The anatomy of a DQG certificate for NPN⁻, (8e, 6o)

The model geometry is linear, with these bond lengths in Å: each P–N 1.52. H is the Coulomb Hamiltonian of 8 electrons in the 6 natural orbitals of a ¹Ag CASSCF/cc-pVDZ solution, with 11 inner orbitals (5 ag, 4 b₁u, 1 b₂u, 1 b₃u) kept full. This finite model is defined by its integrals in double precision, and its lower bounds say nothing about the continuum.

Orbitals (D2h labels; main atomic weights):
1 (b₂u), 2 (b₃u): π(P–N); P 3p 54%, N 2p 46%
3 (b₂g), 4 (b₃g): nonbonding π; N 2p 95%
5 (b₂u), 6 (b₃u): π*(P–N); N 2p 54%, P 3p 45%

The determinant Φ with occupations |222200⟩ lies at −449.4982 hartree. E is H's lowest singlet eigenvalue, in millihartree (mEh) from there, and −E will be called the correlation energy. Which spin and symmetry blocks of the D, Q and G conditions carry the lower bound, and which squares hold its slack?

Energy bounds are rounded outwards (lower ones down, upper ones up). The gaps and percentages that follow come from the printed numbers, except the channels' shares in Φ and Ψ, which are rounded to add up to 100%.

⟨H⟩ is linear in the one- and two-electron density matrices (the moments), so its minimum under conditions that every state obeys is a lower bound, here certified in interval arithmetic. The minimizing moments are called the optimum. With annihilators a, occupations n = a†a and their total N, ⟨B†B⟩ ≥ 0 for any linear combination B of monomials aa (D), a†a† (Q) or a†a (G). For aaa (T1) or a†aa (T2), the three-electron terms cancel in ⟨B†B + BB†⟩ ≥ 0. T2′ is ⟨B†B + CC†⟩ ≥ 0, where C is of type a†aa and B adds single annihilators to it. The moments are spin-invariant, and obey the sum rules ⟨X(N − 8)⟩ = ⟨XS_z⟩ = 0 for X = 1 or a†a. So the 8 electrons form 10 singlet and 18 triplet pairs, and the 4 holes 3 and 3. The singlet operators are P(p,q) = (a_p↑a_q↓ + a_q↑a_p↓)/√2, P(p,p) = a_p↑a_p↓ and C(p,q) = (a†_p↑a_q↑ + a†_p↓a_q↓)/√2, and the triplets are represented by R(p,q) = a_p↑a_q↑ and M(p,q) = a†_p↑a_q↓. Each condition thus splits into a singlet and a triplet channel, which are matrices with a row for each operator.

Full CI (33 ¹Ag functions) gives a state Ψ with the leading weights |222200⟩ 0.909, |221111⟩ 0.033, |222020⟩ 0.017, |220202⟩ 0.017, |112211⟩ 0.0075, |022220⟩ 0.0041 and occupations 1.980, 1.980, 1.925, 1.925, 0.095, 0.095. Ψ proves E ≤ −94.032 and is numerically exact, so a lower bound's gap to that is its own slack. DQG gives E ≥ −99.40 in 0.04 s, a gap of 5.368 mEh, or 5.7% of the correlation energy.

The multipliers found write H − L = Σ w B†B, with L the bound and w ≥ 0 in mEh, up to the sum rules and the spin average. So in Φ the squares add up to −L = 99.4 mEh. These are the largest, with the leading terms of each normalized B (all such details are uncertified).
block | terms of B that annihilate Φ | its other terms | w | ⟨B†B⟩ in Φ | product
G singlet B₁u | 0.57 C(3,6) − 0.57 C(4,5) − 0.35 C(1,4) + … | −0.19 C(5,4) + 0.19 C(6,3) | 875 | 0.069 | 60.4
G singlet Ag | 0.68 C(1,5) + 0.68 C(2,6) + … | 0.11 C(3,3) + 0.11 C(4,4) + 0.11 C(5,1) + 0.11 C(6,2) − 0.11 C(1,1) + … | 559 | 0.025 | 14.0
Q singlet Ag | 0.52 P†(1,1) + 0.52 P†(2,2) + 0.46 P†(3,3) + … | 0.14 P†(5,5) + 0.14 P†(6,6) | 287 | 0.037 | 10.6
Q singlet Ag | 0.54 P†(1,1) − 0.54 P†(2,2) − 0.44 P†(3,3) + … | 0.10 P†(5,5) − 0.10 P†(6,6) | 229 | 0.021 | 4.81
That is 90% of the sum.

In Ψ they add up to the gap, and the bound would be exact if every B annihilated Ψ. These are the largest there.
block | terms of B that annihilate Φ | its other terms | w | ⟨B†B⟩ in Ψ | product
G singlet B₁u | 0.57 C(3,6) − 0.57 C(4,5) − 0.35 C(1,4) + … | −0.19 C(5,4) + 0.19 C(6,3) | 875 | 0.0015 | 1.31
G singlet Ag | 0.68 C(1,5) + 0.68 C(2,6) + … | 0.11 C(3,3) + 0.11 C(4,4) + 0.11 C(5,1) + 0.11 C(6,2) − 0.11 C(1,1) + … | 559 | 0.0013 | 0.727
Q singlet Ag | 0.52 P†(1,1) + 0.52 P†(2,2) + 0.46 P†(3,3) + … | 0.14 P†(5,5) + 0.14 P†(6,6) | 287 | 0.0015 | 0.431
G singlet Au | 0.70 C(3,5) − 0.70 C(4,6) − 0.13 C(3,1) + … | −0.02 C(5,3) + 0.02 C(6,4) | 84.8 | 0.0032 | 0.271
That is 51% of the sum.

Each channel's share of those two sums, over all its squares before rounding, and the bound without it:
channel | rows | in Φ | in Ψ | E ≥ without it | factor on the gap
D singlet | 21 | 1% | 3% | −99.75 | ×1.07
D triplet | 15 | < 1% | < 1% | −99.40 | ×1.00
Q singlet | 21 | 21% | 24% | −113.77 | ×3.68
Q triplet | 15 | 2% | 17% | −107.05 | ×2.43
G singlet | 36 | 75% | 54% | −356 | ×48.8
G triplet | 36 | 1% | 2% | −99.61 | ×1.04

Without the G singlet, the optimum violates G, for example on orbitals 3, 4 [nonbonding π] and 5, 6 [π*(P–N)]. Take B₁ = a†₅↑a₄↑, B₂ = a†₃↑a₆↑ and B₃ = a†₃↓a₆↓.
rounded mean of | Ψ | optimum
B₁†B₁ = n₄↑(1−n₅↑) = n₄↑ − n₄↑n₅↑ | 0.952 | 0.730
B₂†B₂ = (1−n₃↑)n₆↑ = n₆↑ − n₃↑n₆↑ | 0.037 | 0.236
B₃†B₃ = (1−n₃↓)n₆↓ = n₆↓ − n₃↓n₆↓ | 0.037 | 0.236
B₁†B₂ = a†₄↑a₅↑a†₃↑a₆↑ = −a†₃↑a†₄↑a₆↑a₅↑ | 0.078 | 0.406
B₁†B₃ = a†₄↑a₅↑a†₃↓a₆↓ = −a†₃↓a†₄↑a₆↓a₅↑ | 0.097 | 0.406
B₂†B₃ = a†₆↑a₃↑a†₃↓a₆↓ = −a†₃↓a†₆↑a₆↓a₃↑ | 0.017 | 0.000
For B = B₁ − B₂ − B₃, the last column gives ⟨B†B⟩ = 0.730 + 0.236 + 0.236 − 2×0.406 − 2×0.406 + 2×0.000 = −0.422, against 0.710 in Ψ.

Without the Q singlet, the optimum violates Q, for example on orbitals 1 [π(P–N)], 4 [nonbonding π] and 5 [π*(P–N)]. Take B₁ = a†₅↑a†₅↓, B₂ = a†₄↑a†₄↓ and B₃ = a†₁↑a†₁↓.
rounded mean of | Ψ | optimum
B₁†B₁ = (1−n₅↑)(1−n₅↓) = 1 − n₅↑ − n₅↓ + n₅↑n₅↓ | 0.931 | 0.919
B₂†B₂ = (1−n₄↑)(1−n₄↓) = 1 − n₄↑ − n₄↓ + n₄↑n₄↓ | 0.019 | 0.024
B₃†B₃ = (1−n₁↑)(1−n₁↓) = 1 − n₁↑ − n₁↓ + n₁↑n₁↓ | 0.004 | 0.011
B₁†B₂ = a₅↓a₅↑a†₄↑a†₄↓ = a†₄↑a†₄↓a₅↓a₅↑ | −0.128 | −0.165
B₁†B₃ = a₅↓a₅↑a†₁↑a†₁↓ = a†₁↑a†₁↓a₅↓a₅↑ | −0.063 | −0.115
B₂†B₃ = a₄↓a₄↑a†₁↑a†₁↓ = a†₁↑a†₁↓a₄↓a₄↑ | 0.008 | −0.022
For B = B₁ + 3B₂ + 3B₃, the last column gives ⟨B†B⟩ = 0.919 + 9×0.024 + 9×0.011 − 6×0.165 − 6×0.115 − 18×0.022 = −0.842, against 0.136 in Ψ.

Without the Q triplet, the optimum violates Q, for example on orbitals 3, 4 [nonbonding π] and 5, 6 [π*(P–N)]. Take B₁ = a†₅↑a†₆↑ and B₂ = a†₃↑a†₄↑.
rounded mean of | Ψ | optimum
B₁†B₁ = (1−n₅↑)(1−n₆↑) = 1 − n₅↑ − n₆↑ + n₅↑n₆↑ | 0.917 | 0.911
B₂†B₂ = (1−n₃↑)(1−n₄↑) = 1 − n₃↑ − n₄↑ + n₃↑n₄↑ | 0.009 | −0.002
B₁†B₂ = a₆↑a₅↑a†₃↑a†₄↑ = a†₃↑a†₄↑a₆↑a₅↑ | −0.078 | −0.083
The last column's −0.002 for B₂ is already impossible, and the cross term makes it worse. For B = B₁ + 7B₂, ⟨B†B⟩ = 0.911 − 49×0.002 − 14×0.083 = −0.349, against 0.266 in Ψ.

Without the G triplet, the optimum violates G, for example on orbitals 3, 4 [nonbonding π] and 5, 6 [π*(P–N)]. Take B₁ = a†₆↑a₃↓, B₂ = a†₅↑a₄↓ and B₃ = a†₃↑a₆↓.
rounded mean of | Ψ | optimum
B₁†B₁ = n₃↓(1−n₆↑) = n₃↓ − n₃↓n₆↑ | 0.93523 | 0.93166
B₂†B₂ = n₄↓(1−n₅↑) = n₄↓ − n₄↓n₅↑ | 0.93523 | 0.93166
B₃†B₃ = (1−n₃↑)n₆↓ = n₆↓ − n₃↑n₆↓ | 0.02024 | 0.02587
B₁†B₂ = a†₃↓a₆↑a†₅↑a₄↓ = −a†₃↓a†₅↑a₆↑a₄↓ | −0.00488 | −0.00714
B₁†B₃ = a†₃↓a₆↑a†₃↑a₆↓ = −a†₃↑a†₃↓a₆↓a₆↑ | 0.12810 | 0.15168
B₂†B₃ = a†₄↓a₅↑a†₃↑a₆↓ = −a†₃↑a†₄↓a₆↓a₅↑ | −0.01896 | −0.03631
For B = 4B₁ − B₂ − 24B₃, the last column gives ⟨B†B⟩ = 16×0.93166 + 0.93166 + 576×0.02587 + 8×0.00714 − 192×0.15168 − 48×0.03631 = −0.06898, against 2.09091 in Ψ.

Dropping a single symmetry block of G gives these lower bounds, and factors on the gap.
symmetry | rows | singlet | triplet
Ag | 10 | −130.2 (×6.74) | −99.40 (×1.00)
B₁g | 10 | −99.68 (×1.05) | −99.40 (×1.00)
Au | 8 | −100.54 (×1.21) | −99.40 (×1.00)
B₁u | 8 | −356 (×48.8) | −99.47 (×1.01)

Adding three-index channels to DQG, one at a time:
added | rows | E ≥ | gap closed | seconds
T1 doublet | 70 | −98.86 | 10% | 0.05
T1 quartet | 20 | −99.40 | 0% | 0.04
T2′ doublet | 222 | −94.557 | 90% | 0.1
T2′ quartet | 90 | −96.91 | 46% | 0.06
all four | 402 | −94.557 | 90% | 0.2